Closed-form bounds for a C₂₂H₁₆ hydrocarbon with four hexagons in the Hubbard model

The molecule is C₂₂H₁₆, with the SMILES C=Cc1ccc2ccc3cc4ccccc4c(C=C)c3c2c1. Its 22 carbons, numbered in that order, have one π orbital each, and the 25 bonds are 1–2–…–19, 20–21–22, 3–22, 6–21, 9–20, 11–16 and 17–20. The Hamiltonian is H = −t Σ hᵢⱼ + U Σ nᵢ↑nᵢ↓, where hᵢⱼ = Σσ (c†ᵢσ cⱼσ + h.c.) hops along a bond. Here t = 1 and U = 8, so energies are in units of t.

We bracket E₀, the lowest energy of this finite lattice model with 22 π electrons, from the bond graph and its spectrum. Working figures are rounded, while bounds come from interval arithmetic.

Bounds are rounded outwards (lower ones down, upper ones up), and working figures to the nearest. Gaps and percentages come from the printed bounds, and a percentage after “at least” is rounded down.

The graph is bipartite, with the 11 atoms 1, 3, 5, 7, 9, 11, 13, 15, 17, 19 and 21 on one sublattice and 11 on the other, so by Lieb's theorem the ground state has spin 0. Its adjacency matrix A has no zero eigenvalues, and the eigenvalues are ±x, where y = x² solves y¹¹ − 25y¹⁰ + 264y⁹ − … − 49 = 0. So x = 2.5351, 2.2253, 1.8738, 1.6864, 1.5135, 1.2208, 1.1342, 1, 0.8339, 0.6041 and 0.3719. Dropping the repulsion gives E₀ ≥ −2Σx ≥ −29.999.

At half filling the repulsion equals 4Σ(nᵢ − 1)². Shared equally among each atom's bonds, it leaves 25 dimers, whose lowest states are singlets at w/2 − √(w²/4 + 4), with w the mean of 8/degree over the two ends.

degrees | bonds | w | energy ≥
1 and 2 | 2 | 6 | −0.6056
2 and 2 | 5 | 4 | −0.8285
2 and 3 | 12 | 10/3 | −0.9368
3 and 3 | 6 | 8/3 | −1.0704

These add up to −23.0177. Give each atom all of its repulsion and half of each hop. Its d neighbours act as one orbital with hopping √d/2, so that star's lowest energy is 2 − √(4 + d). With two of degree 1, 12 of degree 2 and eight of degree 3, E₀ ≥ −2×0.2361 − 12×0.4495 − 8×0.6458 = −11.0326.

Langer and Mattis's bound splits H − 44 by spin, into two copies of Tσ + 2Σsᵢ(nᵢσ − ½), where Tσ is one spin's hopping and sᵢ = 2nᵢ,−σ − 1 = ±1 is conserved. With s the diagonal matrix of those signs, each is at least −½tr√(A² + 4 − 2(As + sA)). Changing sign on one sublattice reverses only the last term, so by concavity it can be dropped:
E₀ ≥ 44 − tr√(A² + 4) ≈ 44 − 2(3.2290 + 2.9920 + 2.7406 + 2.6161 + 2.5081 + 2.3432 + 2.2992 + 2.2361 + 2.1669 + 2.0892 + 2.0343) = −10.5094, and the certified bound is E₀ ≥ −10.510.

For upper bounds, let the two spins fill the negative levels of −A with opposite staggered potentials ±Δ. At Δ = 3.7, with ω = √(x² + Δ²), each eigenvalue ±x contributes −x²/ω to the hopping energy and Δ/ω to the total staggered moment.

x | eigenvalues | ω | x²/ω | Δ/ω
2.5351 | 2 | 4.4852 | 1.4329 | 0.8249
2.2253 | 2 | 4.3176 | 1.1469 | 0.8570
1.8738 | 2 | 4.1474 | 0.8466 | 0.8921
1.6864 | 2 | 4.0662 | 0.6994 | 0.9099
1.5135 | 2 | 3.9976 | 0.5730 | 0.9256
1.2208 | 2 | 3.8962 | 0.3825 | 0.9496
1.1342 | 2 | 3.8699 | 0.3324 | 0.9561
1.0000 | 2 | 3.8328 | 0.2609 | 0.9654
0.8339 | 2 | 3.7928 | 0.1833 | 0.9755
0.6041 | 2 | 3.7490 | 0.0973 | 0.9869
0.3719 | 2 | 3.7186 | 0.0372 | 0.9950

The hopping energy is −11.9848, and the moment per atom is m = 0.93073. Each atom's double occupancy is (1 − mᵢ²)/4, and uneven moments only lower the total, so this spin-density wave's repulsion is at most 44(1 − m²) ≈ 5.8846, and E₀ ≤ −6.100. A self-consistent unrestricted determinant reaches −6.114, with |n↑ − n↓| = 0.97 (1, 19), 0.94 (2, 4, 5, 7, 8, 10, 12, 13, 14, 15, 18, 22) and 0.91 (3, 6, 9, 11, 16, 17, 20, 21) on the atoms in brackets.

A product of singlets puts the six-electron ground state on the hexagons {3, 4, 5, 6, 21, 22} and {9, 10, 11, 16, 17, 20} (at most −2.0481 each) and the two-electron one on 1–2, 7–8, 12–13, 14–15 and 18–19 (4 − √20 = −0.4721 each). The other eight bonds average to zero, so E₀ ≤ −6.456.

With the product of singlets, −10.510 ≤ E₀ ≤ −6.456, a gap of 63% of that state's binding energy from separate atoms. A matrix-product state of bond dimension 200 reaches −7.932, so at least 36% of that gap is on the upper side. Redoing the closed-form constructions at other U, with Δ retuned (to 0, the free determinant, for U ≤ 2), gives:

U | E₀ ≥ | ≤ spin-density wave | ≤ product of singlets | gap to the best of these
0.5 | −27.417 | −27.248 | −23.378 | 0.62%
1 | −25.154 | −24.498 | −21.009 | 2.7%
2 | −21.427 | −18.998 | −16.999 | 13%
4 | −16.211 | −11.451 | −11.479 | 41%
16 | −5.919 | −3.105 | −3.351 | 77%